The Neumann gap of a polyomino of 23 squares

· · · · · · A ·
· · · B · · C D
· E · F G H I ·
J K L M N O P ·
· Q R S T · U ·
V W · · · · · ·

With ∂ψ/∂n = 0 on the boundary of these 23 unit squares, the continuum −∇² has λ₁ = 0. Bound λ₂. How good are the upper bounds from its area and moments?

Bounds are rounded outwards (lower ones down, upper ones up). Widths and ratios come from the printed bounds.

Let m be the mean of ψ on a square. Over adjacent pairs, Σ(m − m′)² ≤ ∫|∇ψ|², and the variance within the squares is at most ∫|∇ψ|²/π². Adding the variances between and within them gives 1/λ₂ ≤ 1/a + 1/π², where a is the gap of the squares' graph Laplacian.

Dropping FM, HO, IP, KQ, LR and MS leaves a tree. Join every pair of squares by its path. By Cauchy–Schwarz, 23/a is at most the largest total length of the paths through one link.

link | smaller side | sizes | each side's summed distances to it | total length
GN | ABCDFGHI | 8, 15 | 17, 41 | 8×15 + 15×17 + 8×41 = 703
NT | QRSTVW | 6, 17 | 15, 45 | 6×17 + 17×15 + 6×45 = 627
ST | QRSVW | 5, 18 | 10, 62 | 5×18 + 18×10 + 5×62 = 580
GH | ACDHI | 5, 18 | 9, 59 | 5×18 + 18×9 + 5×59 = 547
MN | EJKLM | 5, 18 | 9, 52 | 5×18 + 18×9 + 5×52 = 512
RS | QRVW | 4, 19 | 6, 80 | 4×19 + 19×6 + 4×80 = 510
HI | ACDI | 4, 19 | 5, 77 | 4×19 + 19×5 + 4×77 = 479
LM | EJKL | 4, 19 | 5, 70 | 4×19 + 19×5 + 4×70 = 451
QR | QVW | 3, 20 | 3, 99 | 3×20 + 20×3 + 3×99 = 417
CI | ACD | 3, 20 | 2, 96 | 3×20 + 20×2 + 3×96 = 388
KL | EJK | 3, 20 | 2, 89 | 3×20 + 20×2 + 3×89 = 367
QW | VW | 2, 21 | 1, 119 | 2×21 + 21×1 + 2×119 = 301
NO | OPU | 3, 20 | 3, 60 | 3×20 + 20×3 + 3×60 = 300
OP | PU | 2, 21 | 1, 80 | 2×21 + 21×1 + 2×80 = 223
FG | BF | 2, 21 | 1, 70 | 2×21 + 21×1 + 2×70 = 203
VW | V | 1, 22 | 0, 140 | 22 + 140 = 162
AC | A | 1, 22 | 0, 117 | 22 + 117 = 139
CD | D | 1, 22 | 0, 117 | 22 + 117 = 139
EK | E | 1, 22 | 0, 110 | 22 + 110 = 132
JK | J | 1, 22 | 0, 110 | 22 + 110 = 132
PU | U | 1, 22 | 0, 101 | 22 + 101 = 123
BF | B | 1, 22 | 0, 91 | 22 + 91 = 113

So a ≥ 23/703 and λ₂ ≥ 0.0326. The full Laplacian has the diagonal (1, 1, 3, 1, 1, 3, 3, 3, 3, 1, 4, 3, 4, 4, 3, 3, 3, 3, 3, 2, 1, 1, 2). With 0.0933 taken off it, the pivots are 0.907, 0.907, 1.80, 0.352, 0.907, 1.80, 2.35, 2.48, 1.08, 0.907, 1.70, 2.32, 2.76, 2.78, 1.74, 0.717, 2.13, 1.55, 1.11, −1.39, 1.00, 0.907, 0.0012. Only T's is negative, so a > 0.0933 and λ₂ ≥ 0.0924. From above, try a bilinear ψ with these corner values:

  ·   ·   ·   ·   ·   ·  24  24   ·
  ·   ·   ·   1   1   ·  23  22  22
  · −17 −17   0   1   8  16  20  23
−18 −17 −15  −5   1   7  13  15   ·
−18 −17 −14  −8  −2   4  13  14   ·
−20 −19 −16  −9  −3  −1  14  14   ·
−20 −19 −19   ·   ·   ·   ·   ·   ·

Summed from A to W, ∫|∇ψ|² = (16 + 4 + 160 + 24 + 16 + 136 + 256 + 322 + 154 + 6 + 40 + 406 + 270 + 270 + 360 + 16 + 78 + 268 + 222 + 166 + 4 + 6 + 36)/6 = 1618/3, ∫ψ² = (19468 + 22 + 14836 + 17040 + 9808 + 82 + 778 + 4516 + 9292 + 11028 + 8950 + 4168 + 576 + 360 + 3258 + 6814 + 9840 + 5104 + 1200 + 88 + 6808 + 13692 + 12006)/36 = 79867/18 and ∫ψ = 0. Without its mean, ψ gives λ₂ ≤ 0.122. On triangles of diameter h, Crouzeix–Raviart elements with Liu's correction, and conforming linear ones, give these lower and upper bounds:

h | edges | lower | upper | width/upper | time
1 | 156 | 0.101 | 0.123 | 18% | 9 ms
1/2 | 588 | 0.1067 | 0.1151 | 7.3% | 20 ms
1/4 | 2280 | 0.1090 | 0.1124 | 3.0% | 40 ms
1/8 | 8976 | 0.1100 | 0.1114 | 1.3% | 0.4 s (also bounding λ₃ to λ₆)

From the picture's lower left corner, the centroid is (181/46, 125/46), the variances of x and y are 29137/6348 and 10993/6348, and their covariance is 778/529. So 2x + y, less its mean, gives λ₂ ≤ 0.193, which is 1.7 times the table's 0.1114. The disc of equal area (Szegő–Weinberger) gives 1.8412²π/23 ≤ 0.464, or 4.2 times.